Weighted cluster bounds for the ionic t–V model on the chain of edge-sharing hexagons at n = 3/8

Spinless fermions move on an infinite one-dimensional lattice with sites A, B, C and D in each cell. Each cell's bonds, with the far end's cell offset in brackets, are of three types:
  α (legs): A–B, B–A(1), with t = 1
  β (legs): C–D, D–C(1), with t = 1
  γ (rungs): A–C, with t = 1.5
Coordination numbers are 3 for A and C, and 2 for B and D.

  H = Σ_bonds [−t T_ij + V n_i n_j] + Σ_sites ε n_i,

with T_ij = c†_i c_j + h.c. and n_i = c†_i c_i. Here V = −0.5; ε = 0.5 on A and D; ε = −0.5 on B and C. There are n = 3/8 fermions per site, or 3/2 per cell, and e is the ground-state energy per site. How well do clusters of 2 to 14 sites bound e from below?

Bounds are rounded outwards (lower ones down, upper ones up), and levels are rounded down unless marked “about”. Unless stated otherwise, gaps and percentages come from the printed numbers.

Single bonds. Sharing each site's terms equally among its bonds writes H − μ Σ n_i, with μ = −2.5, as a sum of two-site operators h.
  α, 2 per cell (1 = A, 2 = B): h = −T_12 − 0.5 n_1 n_2 + (n_1 + n_2). With N = 0 to 2 fermions the lowest levels are 0, 0 and 1.5.
  β, 2 per cell (1 = C, 2 = D): h = −T_12 − 0.5 n_1 n_2 + (2/3) n_1 + 1.5 n_2. The levels are 0, 0 and 5/3.
  γ, 1 per cell (1 = A, 2 = C): h = −1.5 T_12 − 0.5 n_1 n_2 + n_1 + (2/3) n_2. The levels are 0, 5/6 − (1/6)√82 ≥ −0.6759 and 7/6.
A cell has ⟨Σ n_i⟩ = 1.5, so e ≥ [2 × (0) + 2 × (0) − 0.6759 − 2.5 × 1.5]/4 ≥ −1.1065.

Upper bounds come from trial states. Uncorrelated sites, filled at random so as to minimize just the on-site terms, have energy −0.1875. A Hartree–Fock state with about equal densities on equivalent sites gives e ≤ −0.79456. Matrix-product states of bond dimension 16, 40 and 100 give e ≤ −0.79603, −0.79643 and −0.79647. A gap is the distance from a lower bound to −0.79647, relative to the energy −0.1875 + 0.79647 = 0.60897 gained over the uncorrelated sites.

Anderson's clusters. Averaging a ground state over the lattice's symmetries keeps its energy and gives equivalent terms equal means. So if a cluster operator h has the same total coefficient, for each type of term, as one cell of H − μ Σ n_i, then 4e − 1.5μ = ⟨h⟩, which is at least the lowest level λ of h over all sectors of particle number. Each bound has its own best μ, and a cluster's means refer to a mixture of the lowest states of h with the right density. Several clusters (I, II, …) may share h, and then their λ add. In equal sharing, each of them counts once for every symmetric copy that it has per cell. The table gives the lower bound on e when each total is shared equally, and when the shares are optimized. Sites are named by position, so B1 is site B of cell 1.
row | sites | shape | bonds | largest sector | equal weights | optimized | gap | seconds
(a) | A0 B0 C0; A0 C0 D0 | path; path | 1α 1γ; 1β 1γ | 3 | −1.10118 | −0.99621 | 33% | <0.1
(b) | A0 B0 C0; C0 D0 C1 | path; path | 1α 1γ; 2β | 3 | −0.97175 | −0.96466 | 28% | <0.1
(c) | A0 B0 C0 D0 | path | 1α 1β 1γ | 6 | −0.93917 | −0.93917 | 23% | <0.1
(d) | A0 B0 C0 D0 A1 | path | 2α 1β 1γ | 10 | −0.95740 | −0.93626 | 23% | <0.1
(e) | B0 D0 A1 B1 C1 | tree | 2α 1β 1γ | 10 | −0.90274 | −0.90274 | 17% | <0.1
(f) | A0 B0 C0 D0 A1 C1 | 6-ring | 2α 2β 2γ | 20 | −0.83898 | −0.83898 | 7.0% | <0.1
(g) | B0 D0 A1 B1 C1 D1 | tree | 2α 2β 1γ | 20 | −0.86290 | −0.86290 | 11% | <0.1
(h) | A0 B0 C0 D0 A1 B1 C1 | 6-ring, one dangling site | 3α 2β 2γ | 35 | −0.85505 | −0.83066 | 5.6% | 0.2
(i) | A0 B0 D0 A1 B1 C1 D1 | tree | 3α 2β 1γ | 35 | −0.89017 | −0.85315 | 9.3% | 0.1
(j) | A0 B0 C0 D0 A1 B1 C1 D1 | 6-ring, two dangling sites | 3α 3β 2γ | 70 | −0.87550 | −0.82834 | 5.2% | 0.3
(k) | A0 B0 C0 D0 A1 B1 C1 A2 C2 | 6-ring, three dangling sites | 4α 2β 3γ | 126 | −0.86475 | −0.82830 | 5.2% | 0.4
(l) | B0 D0 A1 B1 C1 D1 A2 B2 C2 | 6-ring, three dangling sites | 4α 3β 2γ | 126 | −0.84467 | −0.81810 | 3.6% | 0.4
(m) | A0 B0 C0 D0 A1 B1 C1 D1 A2 C2 | two 6-rings | 4α 4β 3γ | 252 | −0.83910 | −0.81128 | 2.4% | 0.5
(n) | B0 D0 A1 B1 C1 D1 A2 B2 C2 D2 | 6-ring, four dangling sites | 4α 4β 2γ | 252 | −0.83407 | −0.81295 | 2.7% | 0.4
(o) | A0 B0 C0 D0 A1 B1 C1 D1 A2 B2 C2 D2 | two 6-rings, two dangling sites | 5α 5β 3γ | 924 | −0.83786 | −0.80647 | 1.6% | 2
(p) | A0 B0 C0 D0 A1 B1 C1 D1 A2 B2 C2 D2 A3 C3 | three 6-rings | 6α 6β 4γ | 3432 | −0.82302 | −0.80247 | 0.99% | 5
(q) | B0 D0 A1 B1 C1 D1 A2 B2 C2 D2 A3 B3 C3 D3 | two 6-rings, four dangling sites | 6α 6β 3γ | 3432 | −0.83138 | −0.80537 | 1.5% | 5
With equal weights (d), (h), (i), (j), (k), (l), (m) and (o) each lose to some smaller cluster. Optimized, (l) with 9 sites beats every equal-weight row.

Number the sites as listed, from 1. Row (a) has bonds α 12, γ 13 in I and β 23, γ 12 in II. Its optimized weights, at μ = −1.44, round to
  h on I = −2 T_12 − 0.95 T_13 − n_1 n_2 − 0.09 n_1 n_3 + 1.89 n_1 + 0.94 n_2 − 0.23 n_3.
  h on II = −2 T_23 − 0.55 T_12 − n_2 n_3 − 0.41 n_1 n_2 + 0.05 n_1 + 1.17 n_2 + 1.94 n_3.
With 0, 1, 2, … fermions the lowest levels are about 0.00, −1.103, −1.098, 1.51 on I; 0.00, −0.723, −0.724, 1.75 on II. The proved minima give e ≥ [−1.10259 − 0.72412 − 1.44 × 1.5]/4 ≥ −0.99668. A separate certificate, not shown, has less rounded coefficients, and its own minima over all particle numbers give −0.99621.

Row (b) has bonds α 12, γ 13 in I and β 12 23 in II. Its optimized weights, at μ = −0.99, round to
  h on I = −2 T_12 − 1.5 T_13 − n_1 n_2 − 0.5 n_1 n_3 + 1.49 n_1 + 0.49 n_2 + 0.17 n_3.
  h on II = −2(T_12 + T_23)/2 − (n_1 n_2 + n_2 n_3)/2 + 0.32(n_1 + n_3)/2 + 1.49 n_2.
The levels are about 0.00, −1.637, −1.633, 0.65 on I; 0.00, −0.738, −0.739, 0.81 on II. The proved minima give e ≥ [−1.63652 − 0.73885 − 0.99 × 1.5]/4 ≥ −0.96510. A separate certificate with less rounded coefficients gives −0.96466.

Row (d) has bonds α 12 25, β 34, γ 13. Its optimized weights, at μ = −1.71, round to
  h = −1.65 T_12 − 0.35 T_25 − 2 T_34 − 1.5 T_13 − 0.59 n_1 n_2 − 0.41 n_2 n_5 − n_3 n_4 − 0.5 n_1 n_3 + 1.86 n_1 + 0.35 n_5 + 1.21 n_2 + 1.21 n_3 + 2.21 n_4.
The levels are about 0.00, −1.179, −1.180, −0.90, 1.14, 4.34. The proved minimum gives e ≥ [−1.18014 − 1.71 × 1.5]/4 ≥ −0.93629. A separate certificate with less rounded coefficients gives −0.93626.

Row (l) has bonds α 13 34 47 78, β 25 56 69, γ 35 79. In its certificate, at μ = −1.34, h is the sum over rows of the coefficient times the average of the operators.
operators | equal share | mean at equal shares (uncertified) | optimized coefficient, rounded
T_ij on α bonds, total −2:
  T_13 | 1/4 | 0.50 | −0.24
  T_34 | 1/4 | 0.56 | −0.66
  T_47 | 1/4 | 0.51 | −0.72
  T_78 | 1/4 | 0.46 | −0.38
T_ij on β bonds, total −2:
  T_25 | 1/3 | 0.52 | −0.34
  T_56 | 1/3 | 0.55 | −0.92
  T_69 | 1/3 | 0.62 | −0.74
T_ij on γ bonds, total −1.5:
  T_35 | 1/2 | 0.53 | −0.79
  T_79 | 1/2 | 0.62 | −0.71
n_i n_j on α bonds, total −1:
  n_1 n_3 | 1/4 | 0.05 | −0.26
  n_3 n_4 | 1/4 | 0.11 | −0.31
  n_4 n_7 | 1/4 | 0.12 | −0.24
  n_7 n_8 | 1/4 | 0.04 | −0.19
n_i n_j on β bonds, total −1:
  n_2 n_5 | 1/3 | 0.01 | −0.3
  n_5 n_6 | 1/3 | 0.12 | −0.4
  n_6 n_9 | 1/3 | 0.09 | −0.3
n_i n_j on γ bonds, total −0.5:
  n_3 n_5 | 1/2 | 0.15 | −0.23
  n_7 n_9 | 1/2 | 0.12 | −0.27
n_i on A, total 1.84:
  n_3 | 1/2 | 0.36 | 0.9
  n_7 | 1/2 | 0.37 | 0.94
n_i on B, total 0.84:
  n_1 | 1/3 | 0.29 | 0.1
  n_4 | 1/3 | 0.49 | 0.67
  n_8 | 1/3 | 0.24 | 0.07
n_i on C, total 0.84:
  n_5 | 1/2 | 0.59 | 0.43
  n_9 | 1/2 | 0.55 | 0.41
n_i on D, total 1.84:
  n_2 | 1/2 | 0.13 | 0.22
  n_6 | 1/2 | 0.32 | 1.62
The levels are about 0.00, −0.81, −1.15, −1.262, −1.264, −1.215, −1.08, −0.12, 1.05, 2.86. The proved minimum gives e ≥ [−1.26356 − 1.34 × 1.5]/4 = −0.81839. A separate certificate with less rounded coefficients gives −0.81810. Equal weights let ⟨n_4⟩ exceed ⟨n_8⟩ by 0.25, and the optimum brings both to about 0.35.

Reweighting (l) gains 0.02657, or 55% of its gap at equal weights. By the unrounded bounds of separate runs, reweighting only n_i n_j gives 78% of that gain, only n_i gives 48% and only T_ij gives 20%. Reweighting all but n_i n_j gives over 99%, all but n_i gives 83% and all but T_ij gives 83%.

The gap 0.02163 of (l) splits among the terms of H by the difference of their uncertified means:
term | coefficient per site | mean in the bound | in the best trial state | part of the gap
T_ij on α bonds | −0.5 | 0.4971 | 0.4681 | 0.0145
T_ij on β bonds | −0.5 | 0.5102 | 0.4632 | 0.0235
T_ij on γ bonds | −0.375 | 0.5956 | 0.6215 | −0.0097
n_i n_j on α bonds | −0.25 | 0.0730 | 0.0852 | −0.0031
n_i n_j on β bonds | −0.25 | 0.0634 | 0.0653 | −0.0005
n_i n_j on γ bonds | −0.125 | 0.1248 | 0.1195 | 0.0007
n_i on A | 0.125 | 0.3659 | 0.3681 | 0.0003
n_i on B | −0.125 | 0.3525 | 0.3618 | −0.0012
n_i on C | −0.125 | 0.5631 | 0.5690 | −0.0007
n_i on D | 0.125 | 0.2185 | 0.2012 | −0.0022

Result: −0.80247 ≤ e ≤ −0.79647, a gap of 0.99%. The lower bound comes from row (p), by a separate certificate that is not shown.